A one-dimensional cluster A₂BC with contact forces

The real line holds two bosons A of mass 1, one particle B of mass 2 and one particle C of mass 3. H = Σpᵢ²/2mᵢ + Σgᵢⱼδ(xᵢ − xⱼ) over six pairs (ħ = 1), where g(AA) = −4, g(AB) = −1, g(AC) = −2 and g(BC) = −3. Is A₂BC stable, and where is the bottom E of its spectrum?

Decimal bounds, including those on the margin of stability, are rounded outwards (lower ones down, upper ones up). Percentages come from the printed bounds.

A pair of reduced mass μ has the cusp exp(−κ|x|), with κ = −μg: κ(AA) = 4 × 1/2 = 2, κ(AB) = 1 × 2/3 = 2/3, κ(AC) = 2 × 3/4 = 3/2 and κ(BC) = 3 × 6/5 = 18/5. So A₂ is bound at −½ × 2 × 4 = −4, AB is bound at −½ × 2/3 × 1 = −1/3, AC is bound at −½ × 3/2 × 2 = −3/2 and BC is bound at −½ × 18/5 × 3 = −27/5.

Hall–Post: the internal kinetic energy is the sum of the pairs' relative ones with weights (mᵢ + mⱼ)/7, and each weight divides that pair's energy. That gives E ≥ −4/(2/7) − 2 × (1/3)/(3/7) − 2 × (3/2)/(4/7) − (27/5)/(5/7) = −25529/900 ≥ −28.3656.

Barta: E is at least the least Hψ/ψ of any positive ψ. The product ψ of the six cusps cancels every δ, and decays in each gap at the rate a = Σκ of the pairs spanning it. With vᵢ = −∂ᵢ ln ψ/mᵢ, the six orderings up to reflection have
ordering | a | v | Hψ/ψ = −Σ½mv² | probability, rounded to sum to 1
AABC | 25/6, 13/3, 33/5 | −25/6, −1/6, −17/15, 11/5 | −625/72 − 1/72 − 289/225 − 363/50 = −3103/180 | 0.2001
AACB | 25/6, 13/3, 74/15 | −25/6, −1/6, −1/5, 37/15 | −625/72 − 1/72 − 3/50 − 1369/225 = −2671/180 | 0.2677
ABAC | 25/6, 233/30, 33/5 | −25/6, −9/5, 7/6, 11/5 | −625/72 − 81/25 − 49/72 − 363/50 = −715/36 | 0.1116
ABCA | 25/6, 233/30, 25/6 | −25/6, −9/5, 6/5, 25/6 | −625/72 − 81/25 − 54/25 − 625/72 = −4097/180 | 0.1769
ACAB | 25/6, 233/30, 74/15 | −25/6, −6/5, 17/6, 37/15 | −625/72 − 54/25 − 289/72 − 1369/225 = −3769/180 | 0.1494
BAAC | 74/15, 233/30, 33/5 | −37/15, −17/6, 7/6, 11/5 | −1369/225 − 289/72 − 49/72 − 363/50 = −3247/180 | 0.0943
The least value, in ABCA, proves E ≥ −4097/180 ≥ −22.7612. The probabilities go as 1/Πa, and averaging with their unrounded values gives E ≤ −18.4938.

The v need not be a gradient. Squaring ∂ᵢ + mᵢvᵢ proves E ≥ −max Σ½mv² whenever the separation speeds of two neighbours, before and after their exchange, add up to at least −2g: 8 for AA, 2 for AB, 4 for AC and 6 for BC. The optimum rounds to this, with v reversed and negated in mirror images.
ordering | v | Σ½mv²
AABC | −4.49, −0.49, −0.9, 2.27 | 18.73945
AACB | −4.66, −0.66, −0.07, 2.76 | 18.70055
ABAC | −4.01, −1.7, 0.71, 2.24 | 18.7085
ABCA | −3.63, −1.81, 1.19, 3.66 | 18.6865
ACAB | −4.01, −1.1, 2.31, 2.49 | 18.7232
BAAC | −2.53, −2.84, 1.16, 2.25 | 18.70025
In ABCA, for instance, AB has 1.82 + 0.18 = 2 with BACA, BC has 3 + 3 = 6 with ACBA and CA has 2.47 + 1.53 = 4 with ABAC. Hence E ≥ −18.73945.

For an upper bound, let the rate in a gap depend freely on the two groups that it separates: a = 4.1 for A–ABC, 5.2 for B–A₂C, 6.7 for C–A₂B, 4.8 for A₂–BC and 7.6 for AB–AC.
ordering | probability, rounded to sum to 1 | v | Σ½mv² | contacts Σga
AABC | 0.1900 | −4.1, −0.7, −0.95, 67/30 | 17.03 | −16.4 − 4.8 − 20.1 = −41.3
AACB | 0.2448 | −4.1, −0.7, −2/15, 2.6 | 15.44 | −16.4 − 9.6 − 15.6 = −41.6
ABAC | 0.1200 | −4.1, −1.75, 0.9, 67/30 | 19.35 | −4.1 − 7.6 − 13.4 = −25.1
ABCA | 0.1960 | −4.1, −1.75, 7/6, 4.1 | 21.91 | −4.1 − 22.8 − 8.2 = −35.1
ACAB | 0.1546 | −4.1, −7/6, 2.4, 2.6 | 20.09 | −8.2 − 15.2 − 5.2 = −28.6
BAAC | 0.0946 | −2.6, −2.4, 0.9, 67/30 | 17.53 | −5.2 − 30.4 − 13.4 = −49
The unrounded entries give E ≤ −18.5823, and sums of 3, 8 and 24 such functions, with identical particles told apart and then symmetrized, give −18.5989, −18.6402 and −18.6456 (1.0 s).

Against E ≤ −18.6456, relative gaps are 52% for Hall–Post, 22% for Barta and 0.34% for the unrounded v, whose bound is −18.7090 (10 ms). Uncertified, the optimum's multipliers (and the trial state) give probability 0.221 (0.235) to AACB, 0.221 (0.208) to ABCA and 0.180 (0.184) to AABC, the trial state's three likeliest orderings, while ⟨δ⟩ is 2.60 (2.57) for AA, 2.18 (2.19) for AB, 2.63 (2.62) for AC and 4.05 (4.04) for BC.

The same bound on the fragments gives thresholds of −47/5 for A₂ + BC, at least −9.2513 for B + A₂C, at least −8.3929 for A + ABC, at least −5.4036 for C + A₂B and −11/6 for AB + AC. So A₂BC is stable, by at least 9.2456 and at most 9.3090, against A₂ + BC.